Classical spins with Dzyaloshinskii–Moriya and pseudo-dipolar terms on the kagome lattice, with J₁, D₁ and P₂

The infinite kagome lattice consists of the integer points (x, y) with x and y not both even, with metric R² = x² + xy + y². Each site has a classical unit vector S in three dimensions, and each pair of class 1 has the energy J₁ S·S′ + D₁ n·(S×S′) and each pair of class 2 has the energy P₂(n·S)(n·S′). For the separation (x, y) from S to S′, n is the shortest integer vector along (x + y, −x, −y).

class | R² | example | pairs per site
1 | 1 | (1,0) to (0,1) | 2
2 | 3 | (−1,0) to (0,1) | 2

Bound the ground-state energy per site, E₀, for (J₁, D₁, P₂) = (2, −2, 1), (2, 5, −1), (−4, −2, −1) and (−2, −5, −1).

Decimal bounds are rounded outwards (lower ones down, upper ones up). Gaps come from the printed bounds.

The Luttinger–Tisza method relaxes |S| = 1 on every site to ⟨|S|²⟩ = 1 on average. The energy is then a quadratic form in Fourier modes, so E₀ ≥ min λ(k), where λ is the lowest eigenvalue of Λ = ½ Σ M e^(ik·r), summed over the separations r from one sublattice to another, with M the matrix of a bond S·MS′. Here k·r = ux + vy, and the sublattices are those of (0,1), (1,0) and (1,1). The nonzero upper entries are
Λ(1x,2x) = J₁ cos(u−v) + 4P₂ cos(u+v)
Λ(1x,2y) = Λ(1x,2z) = D₁ i sin(u−v) − 2P₂ cos(u+v)
Λ(1x,3x) = Λ(1y,3y) = J₁ cos u + P₂ cos(u−2v)
Λ(1x,3y) = Λ(1y,3x) = P₂ cos(u−2v)
Λ(1x,3z) = Λ(1y,3z) = D₁ i sin u − 2P₂ cos(u−2v)
Λ(1y,2x) = Λ(1z,2x) = −D₁ i sin(u−v) − 2P₂ cos(u+v)
Λ(1y,2y) = Λ(1z,2z) = J₁ cos(u−v) + P₂ cos(u+v)
Λ(1y,2z) = Λ(1z,2y) = P₂ cos(u+v)
Λ(1z,3x) = Λ(1z,3y) = −D₁ i sin u − 2P₂ cos(u−2v)
Λ(1z,3z) = J₁ cos u + 4P₂ cos(u−2v)
Λ(2x,3x) = Λ(2z,3z) = J₁ cos v + P₂ cos(2u−v)
Λ(2x,3y) = Λ(2z,3y) = −D₁ i sin v − 2P₂ cos(2u−v)
Λ(2x,3z) = Λ(2z,3x) = P₂ cos(2u−v)
Λ(2y,3x) = Λ(2y,3z) = D₁ i sin v − 2P₂ cos(2u−v)
Λ(2y,3y) = J₁ cos v + 4P₂ cos(2u−v)

Symmetric points of the zone, with some exact eigenvalues, are:
k₁ = (0°, 0°): −J₁ − 9P₂, −J₁ (×2), 2J₁, 3P₂ − J₁, and four more
k₂ = (90°, 0°): J₁ − 6P₂, −J₁, and seven more
k₃ = (−60°, 60°): (J₁ − 18P₂)/2, and eight more

For (2, −2, 1), the largest singular value of M is √12 in class 1 and 6 in class 2, so term by term E₀ ≥ −2·√12 − 2·6 ≥ −18.93.
In floating point, λ = −11, −4, −8 at the symmetric points. The least found is −11, at k₁. A grid of N steps along each reciprocal period misses at most B(2π/N)²/8, where B sums bounds on Λ's second derivatives in those phases. With B = 20, the grids N = 8, 64, 8192 (refined only where needed, in interval arithmetic) each have the least λ = −11, and so prove E₀ ≥ −12.6, −11.025, −11.0001.
Coplanar spins with periods (2,0), (0,2), pointing along [1,−1,0] at (1,0); [−1,0,1] at (0,1); [0,1,−1] at (1,1), have energies per site, coupling by coupling, of (−2, 0, −9) and E = −11. So −11.0001 ≤ E₀ ≤ −11. Relative to the size of the upper bound, the gaps were 72% (terms) and 0.00091% (Luttinger–Tisza, all from the grid and rounding).

For (2, 5, −1), the largest singular value of M is √54 in class 1 and 6 in class 2, so term by term E₀ ≥ −2·√54 − 2·6 ≥ −26.70.
Here λ = −5, −11.8691, −12.4645 at the symmetric points. The least found is −12.4931, at k = (116.8°, 53.6°). With B = 43/2, the grids N = 8, 64, 8192 have the least λ = −12.4482, −12.4884, −12.4931, and so prove E₀ ≥ −14.2, −12.515, −12.4932, in 0.4 s. The eigenvector there would need |S|² = (0.70, 1.15, 1.15) on the sublattices.
Noncoplanar spins, optimized in the 6-site cell with periods (2,0), (−2,4) (directions not listed), have energies (−0.81840, −7.82245, −3.22760) and E ≤ −11.8684. So −12.4932 ≤ E₀ ≤ −11.8684. The gaps were 125% (terms) and 5.3% (Luttinger–Tisza).

For (−4, −2, −1), the largest singular value of M is √24 in class 1 and 6 in class 2, so term by term E₀ ≥ −2·√24 − 2·6 ≥ −21.80.
Here λ = −14.4202, −6.2568, −6.5176 at the symmetric points. The least found is −14.4202, at k₁. With B = 21, the grids N = 8, 64, 8192 each have the least λ = −14.42016, and so prove E₀ ≥ −16.1, −14.446, −14.4202.
Nearly coplanar spins with periods (2,0), (0,2), pointing along [997,−1619,621] at (1,0); [816,−1633,816] at (0,1); [621,−1619,997] at (1,1), have energies (−7.8584, 0, −6.3720) and E ≤ −14.2304. So −14.4202 ≤ E₀ ≤ −14.2304. The gaps were 53% (terms) and 1.3% (Luttinger–Tisza).

For (−2, −5, −1), the largest singular value of M is √54 in class 1 and 6 in class 2, so term by term E₀ ≥ −2·√54 − 2·6 ≥ −26.70.
Here λ = −10.5777, −11.3814, −11.8144 at the symmetric points. The least found is −12.8764, at k = (72.4°, 36.2°). With B = 43/2, the grids N = 8, 64, 8192 have the least λ = −12.7492, −12.8759, −12.87638, and so prove E₀ ≥ −14.5, −12.902, −12.8764, in 0.5 s. The eigenvector there would need |S|² = (1.2953, 0.4094, 1.2953) on the sublattices.
Noncoplanar spins, optimized in the 36-site cell with periods (4,4), (−4,8) (directions not listed), have energies (−2.2571, −7.1474, −3.0826) and E ≤ −12.4871. So −12.8764 ≤ E₀ ≤ −12.4871. The gaps were 114% (terms) and 3.1% (Luttinger–Tisza).